Single positivity conditions for spinless fermions on a graph of six sites and ten bonds

The c are fermion operators, and n = c†c. There are N particles. Enclose the lowest eigenvalue E₀ of
  (a) H = 6n₁n₂ + 6n₁n₃ + 6n₂n₃ + 6n₂n₄ + 6n₂n₅ + 6n₃n₄ + 6n₃n₅ + 6n₄n₅ + 6n₄n₆ + 6n₅n₆ − (c†₁c₂ + c†₁c₃ + c†₂c₃ + c†₂c₄ + c†₂c₅ + c†₃c₄ + c†₃c₅ + c†₄c₅ + c†₄c₆ + c†₅c₆ + h.c.); N = 4
  (b) H = 2n₁n₂ + 2n₁n₃ + 2n₂n₃ + 4n₂n₄ + 4n₂n₅ + 4n₃n₄ + 4n₃n₅ + 2n₄n₅ + 2n₄n₆ + 2n₅n₆ − (c†₁c₂ + c†₁c₃ + c†₂c₃ + c†₂c₄ + c†₂c₅ + c†₃c₄ + c†₃c₅ + c†₄c₅ + c†₄c₆ + c†₅c₆ + h.c.); N = 2

Bounds are rounded outwards (lower ones down, upper ones up). Percentages come from the rounded numbers as printed.

(a) H is unchanged by complex conjugation and the site permutations (1 6)(2 4 3 5) and (2 3). Average the ground state over the group that these generate, and write ≃ between operators that then have equal means. Then H ≃ −8c†₁c₂ − 4c†₂c₃ − 8c†₂c₄ + 24n₁n₂ + 12n₂n₃ + 24n₂n₄. The aim is to write this as a constant plus positive multiples of operators P with ⟨P⟩ ≥ 0. Below, |A|² is A†A. The standard conditions D, Q and G are A†A for A made of cc, c†c† and c†c, while T1 and T2 are A†A + AA† for ccc and c†cc.

With inequalities on single sites and bonds, the operators are
  P₁ = Σn − 4 ≃ −4 + 2n₁ + 4n₂ (mean 0)
  P₂ = (1 − n₁)(1 − n₂) = 1 − n₁ − n₂ + n₁n₂ (Q)
  P₃ = |n₁(1 − n₂) − 5c†₁c₂|² = n₁ + 25n₂ − 26n₁n₂ − (5c†₁c₂ + h.c.) ≃ n₁ + 25n₂ − 10c†₁c₂ − 26n₁n₂
  P₄ = (1 − n₂)(1 − n₃) = 1 − n₂ − n₃ + n₂n₃ ≃ 1 − 2n₂ + n₂n₃ (Q)
  P₅ = |n₂(1 − n₃) − c†₂c₃|² = n₂ + n₃ − 2n₂n₃ − (c†₂c₃ + h.c.) ≃ 2n₂ − 2c†₂c₃ − 2n₂n₃
  P₆ = n₂n₄ (D)
  P₇ = (1 − n₂)(1 − n₄) = 1 − n₂ − n₄ + n₂n₄ ≃ 1 − 2n₂ + n₂n₄ (Q)
  P₈ = |n₂(1 − n₄) − c†₂c₄|² = n₂ + n₄ − 2n₂n₄ − (c†₂c₄ + h.c.) ≃ 2n₂ − 2c†₂c₄ − 2n₂n₄
Then 5H ≃ 110P₁ + 224P₂ + 4P₃ + 80P₄ + 10P₅ + 52P₆ + 108P₇ + 20P₈ + 28, so E₀ ≥ 28/5 = 5.6.

Allowing triangles and tetrahedra too, the new operators are
  P₉ = |n₁(1 − n₂) − 3c†₁c₂|² = n₁ + 9n₂ − 10n₁n₂ − (3c†₁c₂ + h.c.) ≃ n₁ + 9n₂ − 6c†₁c₂ − 10n₁n₂
  P₁₀ = |c†₂ + c†₃ + c†₄ + c†₅|² = 4 − n₂ − n₃ − n₄ − n₅ − (c†₂c₃ + c†₂c₄ + c†₂c₅ + c†₃c₄ + c†₃c₅ + c†₄c₅ + h.c.) ≃ 4 − 4n₂ − 4c†₂c₃ − 8c†₂c₄
  P₁₁ = (n₂ + n₃ + n₄ + n₅ − 2)(n₂ + n₃ + n₄ + n₅ − 3) = 6 − 4n₂ − 4n₃ − 4n₄ − 4n₅ + 2n₂n₃ + 2n₂n₄ + 2n₂n₅ + 2n₃n₄ + 2n₃n₅ + 2n₄n₅ ≃ 6 − 16n₂ + 4n₂n₃ + 8n₂n₄ (consecutive integers)
Then 31H ≃ 598P₁ + 1232P₂ + 8P₃ + 28P₉ + 31P₁₀ + 93P₁₁ + 478, so E₀ ≥ 478/31 ≥ 15.4193.

For an upper bound, take the state (unnormalized; a ket lists its sites' occupations, and its own creation operators stand in the order of those sites):
  |111100⟩ + |111010⟩ + 7|111001⟩ + 4|110101⟩ + 4|110011⟩ − 4|101101⟩ − 4|101011⟩ − |011101⟩ − |011011⟩ on sites 1, 2, 3, 4, 5 and 6, with ⟨c†₁c₂⟩ = ⟨c†₁c₃⟩ = 8/117, ⟨c†₂c₃⟩ = −32/117, ⟨c†₂c₄⟩ = ⟨c†₂c₅⟩ = ⟨c†₃c₄⟩ = ⟨c†₃c₅⟩ = 28/117, ⟨c†₄c₅⟩ = 34/117, ⟨c†₄c₆⟩ = ⟨c†₅c₆⟩ = 7/117, ⟨n₁n₂⟩ = ⟨n₁n₃⟩ = 83/117, ⟨n₂n₃⟩ = 53/117, ⟨n₂n₄⟩ = ⟨n₂n₅⟩ = ⟨n₃n₄⟩ = ⟨n₃n₅⟩ = 2/13, ⟨n₄n₅⟩ = 0, ⟨n₄n₆⟩ = ⟨n₅n₆⟩ = 11/39
This gives −4·(8/117) − 2·(−32/117) − 8·(28/117) − 2·(34/117) − 4·(7/117) = −32/13 from the hopping and 12·(83/117) + 6·(53/117) + 24·(2/13) + 12·(11/39) = 238/13 from the interaction. So ⟨H⟩ = 206/13 ≤ 15.8462.

Hence 15.4193 ≤ E₀ ≤ 15.8462, a gap of 17% of the energy that the trial state gains by hopping (2.462). Numerically (uncertified) E₀ ≈ 15.7847, so the lower bound has 86% of the slack.

(b) Average as before. Then H ≃ −8c†₁c₂ − 4c†₂c₃ − 8c†₂c₄ + 8n₁n₂ + 4n₂n₃ + 16n₂n₄.

With inequalities on single sites and bonds, the operators are
  P₁ = 2 − Σn ≃ 2 − 2n₁ − 4n₂ (mean 0)
  P₂ = n₁n₂ (D)
  P₃ = |n₁(1 − n₂) − c†₁c₂|² = n₁ + n₂ − 2n₁n₂ − (c†₁c₂ + h.c.) ≃ n₁ + n₂ − 2c†₁c₂ − 2n₁n₂
  P₄ = |2n₁(1 − n₂) − c†₁c₂|² = 4n₁ + n₂ − 5n₁n₂ − (2c†₁c₂ + h.c.) ≃ 4n₁ + n₂ − 4c†₁c₂ − 5n₁n₂
  P₅ = n₂n₃ (D)
  P₆ = |n₂(1 − n₃) − c†₂c₃|² = n₂ + n₃ − 2n₂n₃ − (c†₂c₃ + h.c.) ≃ 2n₂ − 2c†₂c₃ − 2n₂n₃
  P₇ = n₂n₄ (D)
  P₈ = |n₂(1 − n₄) − c†₂c₄|² = n₂ + n₄ − 2n₂n₄ − (c†₂c₄ + h.c.) ≃ 2n₂ − 2c†₂c₄ − 2n₂n₄
Then 5H ≃ 18P₁ + 88P₂ + 4P₃ + 8P₄ + 40P₅ + 10P₆ + 120P₇ + 20P₈ − 36, so E₀ ≥ −36/5 = −7.2.

Allowing triangles and tetrahedra too, the new operators are
  P₉ = |2c₁ − c₂ − 2c₃|² = 4n₁ + n₂ + 4n₃ − (2c†₁c₂ + 4c†₁c₃ − 2c†₂c₃ + h.c.) ≃ 4n₁ + 5n₂ − 12c†₁c₂ + 4c†₂c₃
  P₁₀ = n₁n₂n₃ + (1 − n₁)(1 − n₂)(1 − n₃) = 1 − n₁ − n₂ − n₃ + n₁n₂ + n₁n₃ + n₂n₃ ≃ 1 − n₁ − 2n₂ + 2n₁n₂ + n₂n₃ (T1)
  P₁₁ = |c†₂ + c†₃ + c†₄ + c†₅|² = 4 − n₂ − n₃ − n₄ − n₅ − (c†₂c₃ + c†₂c₄ + c†₂c₅ + c†₃c₄ + c†₃c₅ + c†₄c₅ + h.c.) ≃ 4 − 4n₂ − 4c†₂c₃ − 8c†₂c₄
  P₁₂ = |c₂ + c₃ − c₄ − c₅|² = n₂ + n₃ + n₄ + n₅ + (c†₂c₃ − c†₂c₄ − c†₂c₅ − c†₃c₄ − c†₃c₅ + c†₄c₅ + h.c.) ≃ 4n₂ + 4c†₂c₃ − 8c†₂c₄
  P₁₃ = |c₂ − c₃ + c₄ − c₅|² = n₂ + n₃ + n₄ + n₅ − (c†₂c₃ − c†₂c₄ + c†₂c₅ + c†₃c₄ − c†₃c₅ + c†₄c₅ + h.c.) ≃ 4n₂ − 4c†₂c₃
  P₁₄ = (n₂ + n₃ + n₄ + n₅ − 1)(n₂ + n₃ + n₄ + n₅ − 2) = 2 − 2n₂ − 2n₃ − 2n₄ − 2n₅ + 2n₂n₃ + 2n₂n₄ + 2n₂n₅ + 2n₃n₄ + 2n₃n₅ + 2n₄n₅ ≃ 2 − 8n₂ + 4n₂n₃ + 8n₂n₄ (consecutive integers)
Then 24H ≃ 64P₂ + 320P₇ + 16P₉ + 64P₁₀ + 15P₁₁ + 9P₁₂ + 34P₁₃ + 8P₁₄ − 140, so E₀ ≥ −35/6 ≥ −5.8334.

For an upper bound, fill the orthogonal orbitals (−3, −1, −1, 1, 1, 3) and (1, 1, 1, 1, 1, 1). Then γᵢⱼ = ⟨c†ᵢcⱼ⟩ is the sum of vᵢvⱼ/|v|² over the orbitals v, so γ₁₁ = γ₆₆ = 19/33, γ₂₂ = γ₃₃ = γ₄₄ = γ₅₅ = γ₂₃ = γ₄₅ = 7/33, γ₁₂ = γ₁₃ = γ₄₆ = γ₅₆ = 10/33, γ₂₄ = γ₂₅ = γ₃₄ = γ₃₅ = 4/33. By Wick's theorem, ⟨nᵢnⱼ⟩ = γᵢᵢγⱼⱼ − γᵢⱼ², so ⟨n₁n₂⟩ = ⟨n₁n₃⟩ = ⟨n₂n₄⟩ = ⟨n₂n₅⟩ = ⟨n₃n₄⟩ = ⟨n₃n₅⟩ = ⟨n₄n₆⟩ = ⟨n₅n₆⟩ = 1/33, ⟨n₂n₃⟩ = ⟨n₄n₅⟩ = 0. This gives −8·(10/33) − 4·(7/33) − 8·(4/33) = −140/33 from the hopping and 24·(1/33) = 8/11 from the interaction. So ⟨H⟩ = −116/33 ≤ −3.5151.

Hence −5.8334 ≤ E₀ ≤ −3.5151, a gap of 55% of the energy that the trial state gains by hopping (4.242). Numerically E₀ ≈ −3.6587, so the lower bound has 94% of the slack.